Casimir bounds for Ni₆ as a 2×3 grid

All 6 sites are Ni²⁺ (s = 1). H = Σ J Sᵢ·Sⱼ over 7 bonds (model values, cm⁻¹):
J = 12 on 1–2, 1–4, 2–3, 2–5, 3–6, 4–5, 5–6
Bound E₀, the lowest of its 729 energies, by splitting H into solvable pieces.

Bounds are rounded outwards (lower ones down, upper ones up). Gaps, the slack and its shares come from the printed numbers.

If H is a sum of pieces, E₀ is at least the sum of their lowest eigenvalues. S(A) sums the spins on the sites A, so S(A)² = Σ s(s+1) + 2Σ Sᵢ·Sⱼ. Two such spins of sizes a and b, coupled to c (written a ⊗ b → c), have S(A)·S(B) = [c(c+1) − a(a+1) − b(b+1)]/2. Images are under the 4 symmetries generated by (1 3)(4 6) and (1 4)(2 5)(3 6).

Minimizing each bond, E₀ ≥ −7×12×1×(1 + 1) = −168. That would need S₂·S(1,3,5) = −3×2 = −6, below its minimum −4.

A star is a site with some of its neighbours. A linear program shares the couplings among stars:
  6 S₂·S(1,3,5) ≥ −6×1×(3 + 1) = −24; likewise S₅·S(2,4,6)
  6 S₁·S(2,4) ≥ −6×1×(2 + 1) = −18; likewise S₃·S(2,6), S₄·S(1,5) and S₆·S(3,5)
Pairs in several pieces get their full J: 2×6 = 12 on 1–2, 1–4, 2–5 (and pairs equivalent by symmetry). So E₀ ≥ −2×24 − 4×18 = −120. Bicliques such as S(1,5)·S(2,4) gain nothing.

Any state's mean energy bounds E₀ from above. A collinear state with 2, 4, 6 down satisfies every bond and gives −7×12 = −84. In a coupled state Sᵢ acts as gᵢS(A) (projection theorem), with g = 1 at first. Joining A to B adds the energy K times the product S(A)·S(B), where K = Σ J gᵢgⱼ over the bonds between them:
  Align S(1,5) to 2: g = 1/2.
  Align S(2,6) to 2: g = 1/2.
  S(1,5) with S₄, 2 ⊗ 1 → 1: product (2 − 6 − 2)/2 = −3, K = 2×12×(1/2) = 12, energy −36; g scales by (6 − 3)/2 = 3/2 and −1/2.
  S(1,4,5) with S₃, 1 ⊗ 1 → 2: product (6 − 2 − 2)/2 = 1, K = 0, energy 0; g scales by 1/2 and 1/2.
  S(1,3,4,5) with S(2,6), 2 ⊗ 2 → 0: product (0 − 6 − 6)/2 = −6, K = 3×12×(3/8)×(1/2) + 2×12×(1/2)×(1/2) = 12.75, energy −76.5.
So E₀ ≤ −36 − 76.5 = −112.5, with S = 0.

method | certified E₀ | relative gap to −116.37
7 bonds | ≥ −168.00 | 44%
+ 12 stars | ≥ −120.00 | 3.1%
+ 2 bicliques | ≥ −120.00 | 3.1%
+ mixtures of S(A)², S(B)², S(A)·S(B) (<0.1 s) | ≥ −120.00 | 3.1%
SDP, ⟨O†O⟩ ≥ 0 for O linear in the spins (6 moments, <0.1 s) | ≥ −168.01 | 44%
SDP, O quadratic (45 moments, <0.1 s) | ≥ −116.60 | 0.20%
collinear | ≤ −84.00 | 28%
coupled | ≤ −112.50 | 3.3%
diagonalization (blocks ≤ 40, <0.1 s) | −116.38 to −116.37 | 0

Uncertified ⟨Sᵢ·Sⱼ⟩, averaged over images, in the ground state (coupled state in brackets): −1.325 (−1.313) on 1–2, −1.572 (−1.500) on 1–4, −1.257 (−1.125) on 2–5. The last split's slack, −116.37 + 120 = 3.63, divides among its pieces by how far their means in that state (from unrounded correlations) exceed their minima:
piece | mean | minimum | share with images
6 S₁·S(2,4) | −17.377 | −18 | 69%
6 S₂·S(1,3,5) | −23.435 | −24 | 31%

Diagonalization finds S = 0 for the ground state. It puts other total spins, led by 1, above −107.12, so at least 9.25 cm⁻¹ higher.